Anticommutation bounds for the XYZ model on a pair of 5-rings joined by one bond

With Pauli matrices X, Y, Z on 10 sites, H is the sum of
2XᵢXⱼ + 3YᵢYⱼ − 4ZᵢZⱼ on i–j = 1–2, 1–5, 1–6, 2–3, 3–4, 4–5, 6–7, 6–10, 7–8, 8–9, 9–10
Bound its lowest eigenvalue E₀.

Bounds, including those on the stars' eigenvalues, are rounded outwards (lower ones down, upper ones up). Percentages come from the printed bounds.

The 33 terms alone give E₀ ≥ −11×2 − 11×3 − 11×4 = −99. If strings P anticommute in pairs, (Σ cP)² = Σ c². Split H into such groups, and add up their minima:
  2X₁X₂ − 4Z₁Z₅ + 3Y₁Y₆ ≥ −√29
  3Y₁Y₂ + 2X₁X₅ − 4Z₁Z₆ ≥ −√29
  −4Z₁Z₂ + 3Y₂Y₃ ≥ −5
  3Y₁Y₅ − 4Z₄Z₅ ≥ −5
  2X₁X₆ − 4Z₆Z₇ + 3Y₆Y₁₀ ≥ −√29
  2X₂X₃ + 3Y₃Y₄ ≥ −√13
  −4Z₂Z₃ + 2X₃X₄ ≥ −√20
  −4Z₃Z₄ + 3Y₄Y₅ ≥ −5
  2X₄X₅ ≥ −2
  2X₆X₇ + 3Y₇Y₈ ≥ −√13
  3Y₆Y₇ + 2X₆X₁₀ ≥ −√13
  −4Z₆Z₁₀ + 3Y₉Y₁₀ ≥ −5
  2X₇X₈ − 4Z₈Z₉ ≥ −√20
  −4Z₇Z₈ + 3Y₈Y₉ ≥ −5
  2X₈X₉ − 4Z₉Z₁₀ ≥ −√20
  2X₉X₁₀ ≥ −2
So E₀ ≥ −3×√29 − 5×5 − 3×√13 − 3×√20 − 2×2 ≥ −69.389.

Halving some terms between two groups does better:
  2X₁X₂ − 2Z₁Z₅ + 1.5Y₁Y₆ ≥ −√10.25
  3Y₁Y₂ + 2X₁X₅ − 2Z₁Z₆ ≥ −√17
  −2Z₁Z₂ + 1.5Y₁Y₅ + X₁X₆ ≥ −√7.25
  −2Z₁Z₂ + 2X₂X₃ ≥ −√8
  1.5Y₁Y₅ − 2Z₄Z₅ ≥ −2.5
  −2Z₁Z₅ + 2X₄X₅ ≥ −√8
  X₁X₆ + 1.5Y₆Y₇ − 2Z₆Z₁₀ ≥ −√7.25
  1.5Y₁Y₆ − 2Z₆Z₇ + 2X₆X₁₀ ≥ −√10.25
  −2Z₁Z₆ + 2X₆X₇ + 3Y₆Y₁₀ ≥ −√17
  3Y₂Y₃ − 2Z₃Z₄ ≥ −√13
  −4Z₂Z₃ + 3Y₃Y₄ ≥ −5
  2X₃X₄ − 2Z₄Z₅ ≥ −√8
  −2Z₃Z₄ + 3Y₄Y₅ ≥ −√13
  1.5Y₆Y₇ − 2Z₇Z₈ ≥ −2.5
  −2Z₆Z₇ + 2X₇X₈ ≥ −√8
  −2Z₆Z₁₀ + 2X₉X₁₀ ≥ −√8
  3Y₇Y₈ − 2Z₈Z₉ ≥ −√13
  −2Z₇Z₈ + 2X₈X₉ ≥ −√8
  3Y₈Y₉ − 4Z₉Z₁₀ ≥ −5
  −2Z₈Z₉ + 3Y₉Y₁₀ ≥ −√13
So E₀ ≥ −2×√10.25 − 2×√17 − 2×√7.25 − 6×√8 − 2×2.5 − 4×√13 − 2×5 ≥ −66.428.

Or split H into stars, each with half of each of one site's bonds. Their lowest eigenvalues are at least −6.233 for {1,6} and −4.188 for {2,3,4,5,7,8,9,10}, so E₀ ≥ −45.97.

From above, take a stabilizer state with Z₁Z₂ = Z₁Z₅ = Z₁Z₆ = Z₂Z₃ = Z₃Z₄ = Z₆Z₇ = Z₆Z₁₀ = Z₇Z₈ = Z₈Z₉ = +1. Then Z₄Z₅ = Z₁Z₂·Z₁Z₅·Z₂Z₃·Z₃Z₄ = +1 and Z₉Z₁₀ = Z₆Z₇·Z₆Z₁₀·Z₇Z₈·Z₈Z₉ = +1. The other 22 terms average 0, as each anticommutes with one of these (X₁X₂ with Z₁Z₅, Y₁Y₂ with Z₁Z₅, X₁X₅ with Z₁Z₂, Y₁Y₅ with Z₁Z₂, X₁X₆ with Z₁Z₂, Y₁Y₆ with Z₁Z₂, X₂X₃ with Z₁Z₂, Y₂Y₃ with Z₁Z₂, …). So E₀ ≤ −11×4 = −44.

Diagonalization certifies −44.66364 ≤ E₀ ≤ −44.66363. Relative to that upper bound, the groups are 49% off, the stars 2.9% and the stabilizer state 1.5%. A moment bound minimizes ⟨H⟩ requiring only ⟨O†O⟩ ≥ 0, for O in the span of 1 and:
  the 30 single Paulis (36 moments after symmetry): E₀ ≥ −89.451, 100% off
  the 33 terms, knowing only which anticommute (Lovász): E₀ ≥ −64.486, 44% off
  the terms, with their true products (111 moments): E₀ ≥ −45.861, 2.7% off
  + all strings on a site or bond (219 moments, 0.1 s): E₀ ≥ −44.919, 0.57% off
  + products of touching terms (681 moments, 2 s): E₀ ≥ −44.6648, 0.0026% off
  + products of any two terms (2406 moments, 63 s): E₀ ≥ −44.6637, <0.001% off

Uncertified means of each type of term:
term | Lovász | last relaxation | a ground state
XX | −0.613 | 0.116 | 0.116
YY | −0.619 | −0.123 | −0.123
ZZ | 0.695 | 0.981 | 0.981